Glauber dynamics of a lattice gas on the anisotropic triangular lattice

Every site of the anisotropic triangular lattice (each site has 4 slanted bonds and 2 horizontal bonds) has a particle (●) or none (○). A configuration's weight has a factor 0 per slanted bond with both ends occupied, 1/3 per horizontal bond with both ends occupied and 1/4 per particle. At rate 1 each site is redrawn given the rest. Bound the generator's least nonzero decay rate Δ, for all large periodic systems whose sides are multiples of 6 cells.

All bounds and ranges are rounded outwards (lower limits down, upper ones up). The percentage width comes from the printed bounds.

Dobrushin's bound. A one-site difference between two coupled copies heals at rate 1. It spreads to a neighbour no faster than its influence, the total variation by which it changes that neighbour's law. So Δ ≥ 1 − Σ influence. Throughout, outside neighbours are treated as independent, even if shared or adjacent, which only adds cases. A site's law, as one neighbour (the partner) changes, with one row for each value of its odds:
other neighbours | odds ●:○ without the partner | P(●) if the partner is ●, ○ | influence
slanted bond:
slanted ●●●, horizontal ●● | 0:1 | 0, 0 | 0
slanted ○○○, horizontal ●● | 1:36 | 0, 1/37 | 1/37
slanted ○○○, horizontal ●○ | 1:12 | 0, 1/13 | 1/13
slanted ○○○, horizontal ○○ | 1:4 | 0, 1/5 | 1/5
horizontal bond:
slanted ●●●●, horizontal ● | 0:1 | 0, 0 | 0
slanted ○○○○, horizontal ● | 1:12 | 1/37, 1/13 | 24/481
slanted ○○○○, horizontal ○ | 1:4 | 1/13, 1/5 | 8/65
Here 1 − (4·1/5 + 2·8/65) is −3/65, so it fails.

Pairs. Minus the generator is a sum H of projectors hₓ = 1 − (conditional average over site x), which commute unless adjacent, so H² ≥ H + Σ{h,h′} over bonds. Also {h,h′} ≥ −c(h + h′), with c the two sites' maximal correlation given the rest. The largest distinct values:
bond | their odds without each other | joint weights | c²
slanted | 1:4, 1:4 | [[0,1], [1,4]] | 1²/(1·5·1·5) = 1/25
horizontal | 1:4, 1:4 | [[1,12], [12,48]] | 96²/(13·60·13·60) = 64/4225
So the largest c on each bond equals the largest influence, and this gains nothing on Dobrushin.

The coefficient of h may depend on the other sites, which h leaves alone. An exact check shows {h,h′} + ah + a′h′ ≥ 0 with these a, listed by the site's odds without its partner, for partner ●, ○ (a dash where h vanishes):
slanted bond: 1:36 → –, 0.028; 1:12 → –, 0.077; 1:4 → –, 0.201
horizontal bond: 1:12 → 0.423, 0.039; 1:4 → 0.607, 0.077
Over its bonds, a site's a add up to 4·0.028 + 2·0.423 = 0.958 amid slanted ○○○○, horizontal ●●; 4·0.077 + 0.039 + 0.607 = 0.954 amid slanted ○○○○, horizontal ●○; 4·0.201 + 2·0.077 = 0.958 amid slanted ○○○○, horizontal ○○. The largest possible sum is 0.958, so Δ ≥ 0.042.

Clusters. A semidefinite program shares the products in H² among the bonds and the connected sets of k sites, so that each set's Σb{h,h′} + Σah is ≥ 0 for every boundary. Then Δ ≥ 1 − Σa, summed over the sets that contain a site.
k | shapes | boundary cases | Δ ≥ (each a constant) | Δ ≥ (each a depends on the neighbours) | unknowns in the latter | seconds
2 | 2 | 14 | fails (≈ −0.046) | 0.0468 | 7 | 0.01
3 | 4 | 122 | 0.434 | 0.434 | 47 | 0.07
4 | 12 | 1005 | 0.486 | 0.492 | 185 | 2
Without the positive products of non-neighbours, k = 4 gives 0.457.

Upper bound. Δ ≤ ⟨H²⟩/⟨H⟩ for any test function. Take Σεₓuₓ, with u = 1, 0 on ●, ○ and ε having phases in multiples of π/3 whose differences have mean cosine −1/2 on slanted bonds and −1/2 on horizontal bonds (averaging over the pattern's symmetric images gives every such bond that mean). With dₓ = hₓuₓ, the ratio is 1 + 2Σ_bonds Re(ε*ε′)⟨dd′⟩/Σ_sites |ε|²⟨d²⟩. Each average lies between its extremes over all boundary conditions of a surrounding patch:
patch | ⟨d²⟩ | ⟨dd′⟩ slanted | ⟨dd′⟩ horizontal | Δ ≤
10 sites (0.04 s) | 0.069 to 0.157 | 0.0084 to 0.0267 | 0.0056 to 0.0178 | 0.858
14 sites (0.06 s) | 0.069 to 0.137 | 0.0084 to 0.0236 | 0.0056 to 0.0144 | 0.837
20 sites (0.6 s) | 0.0702 to 0.0916 | 0.0084 to 0.0159 | 0.0056 to 0.0109 | 0.756
Per cell, the last is 1 + (−2·0.0084 − 0.0056)/(0.0916). So 0.492 ≤ Δ ≤ 0.756, a width of 35% of the upper bound.